A strict-correlation bound on the ground state of three electrons hopping on 11 sites of a square lattice

A finite lattice model has three spin-½ electrons, at most two per site. The sites are A (1,0), B (0,1), C (1,1), D (2,1), E (3,1), F (4,1), G (0,2), H (1,2), J (2,2), K (3,2), L (3,3):

    A
  B C D E F
  G H J K
        L

The softened Coulomb pair energy 120/(r + 2) is rounded to w = 40, 35, 30, 28, 25, 24, 23, 21, 20, 20 at squared distances r² = 1, 2, 4, 5, 8, 9, 10, 13, 16, 17. A pair on one site has w = 60. A uniform field, adding 2 per unit of the first coordinate, gives the rounded site energies v = A 2, B 0, C 2, D 4, E 6, F 8, G 0, H 2, J 4, K 6, L 6. With n_i counting the particles on site i, the Hamiltonian is Ĥ = T + Σ v_i n_i + W, where W is the total repulsion and T hops with amplitude −t = −5 along the bonds AC, BC, BG, CD, CH, DE, DJ, EF, EK, GH, HJ, JK, KL. E₀ is its lowest eigenvalue.

Bounds are rounded outwards (lower ones down, upper ones up). Gaps come from the printed numbers.

The pair energies are
   A  B  C  D  E  F  G  H  J  K  L
A 60 35 40 35 28 23 28 30 28 25 21
B    60 40 30 24 20 40 35 28 23 21
C       60 40 30 24 35 40 35 28 25
D          60 40 30 28 35 40 35 28
E             60 40 23 28 35 40 30
F                60 20 23 28 35 28
G                   60 40 30 24 23
H                      60 40 30 28
J                         60 40 35
K                            60 40
L                               60

Upper bounds. Without hopping, the best configuration (list of occupied sites) is AGL, with repulsion 28 + 21 + 23 = 72 and site energy 8, so E₀ ≤ 80. A trial vector from diagonalizing 605 states of least |S_z| gives E₀ ≤ 64.58, with ⟨n⟩ = A 0.29, B 0.40, C 0.32, D 0.11, E 0.25, F 0.30, G 0.54, H 0.23, J 0.10, K 0.25, L 0.21. Gaps are relative to the 15.42 that hopping gains.

Lower bounds. For any potential u, Ĥ = (T + Σ (v_i + u_i) n_i) + (W − Σ u_i n_i). The first part describes free fermions, and is at least the sum of its lowest filled levels, which are rounded down here. The second is classical, and is at least its minimum over the 275 configurations.
1. Take u = 0. The filled levels sum to −2·11.21 − 5.67 = −28.09. The classical minimum is 69, at BFL. So E₀ ≥ 40.91 (gap 154%).
2. Take u = −v, which leaves bare hopping. The filled levels sum to −2·13.73 − 9.46 = −36.92. The classical minimum is 72 + 8 = 80, at AGL. So E₀ ≥ 43.08 (gap 139%).
3. Take the mean field of the trial occupations, Σ_{j≠i} w_ij ⟨n_j⟩ + 30⟨n_i⟩, rounded and shifted: u = (11, 15, 22, 21, 12, 0, 11, 21, 20, 12, 2). The filled levels sum to 2·4.18 + 5.33 = 13.69. The classical minimum is 87 − 48 = 39, at BEH. So E₀ ≥ 52.69 (gap 77%).
4. Maximize over u, which is Kohn–Sham theory with the strictly correlated functional, and round: u = (6, 10, 16, 13, 9, 0, 10, 15, 13, 8, 3). The filled levels sum to 2·0.83 + 3.01 = 4.67. The classical minimum is 77 − 24 = 53, at AGK (tied with 10 others). So E₀ ≥ 57.67 (gap 45%).

Before u is rounded, mixtures of the free ground states and of the classical minima share one density, A 0.15, B 0.52, C 0.30, D 0.17, E 0.29, F 0.23, G 0.48, H 0.22, J 0.16, K 0.31, L 0.17 (uncertified). The determinant of the filled levels is itself a trial state, with energy at most 69.4. The gap of 6.91 has two sources: the trial vector lies 2.65 above step 4's sum of levels and 4.26 above its classical minimum. Eight of the vector's likeliest configurations are
configuration | repulsion W | Σu | W − Σu above its minimum | probability
AGK | 28 + 25 + 24 = 77 | 24 | 0 | 0.049
CFG | 24 + 35 + 20 = 79 | 26 | 0 | 0.045
AGL | 28 + 21 + 23 = 72 | 19 | 0 | 0.040
CGK | 35 + 28 + 24 = 87 | 34 | 0 | 0.039
CEG | 30 + 35 + 23 = 88 | 35 | 0 | 0.038
AEG | 28 + 28 + 23 = 79 | 25 | 1 | 0.037
AFG | 23 + 28 + 20 = 71 | 16 | 2 | 0.035
BFH | 20 + 35 + 23 = 78 | 25 | 0 | 0.030

Changing the hopping, with u optimized anew and each gap relative to that hopping's gain:
t | E₀ ≥, with u = 0 | E₀ ≥, best u | E₀ ≤ | gap
1 | 66.4 | 79.000 | 79.405 | 68%
2 | 61.1 | 75.44 | 77.65 | 94%
5 | 40.9 | 57.67 | 64.58 | 45%
8 | 19.2 | 37.33 | 45.67 | 24%
20 | −68.8 | −47.99 | −38.60 | 7.9%
80 | −511.4 | −489.04 | −478.77 | 1.8%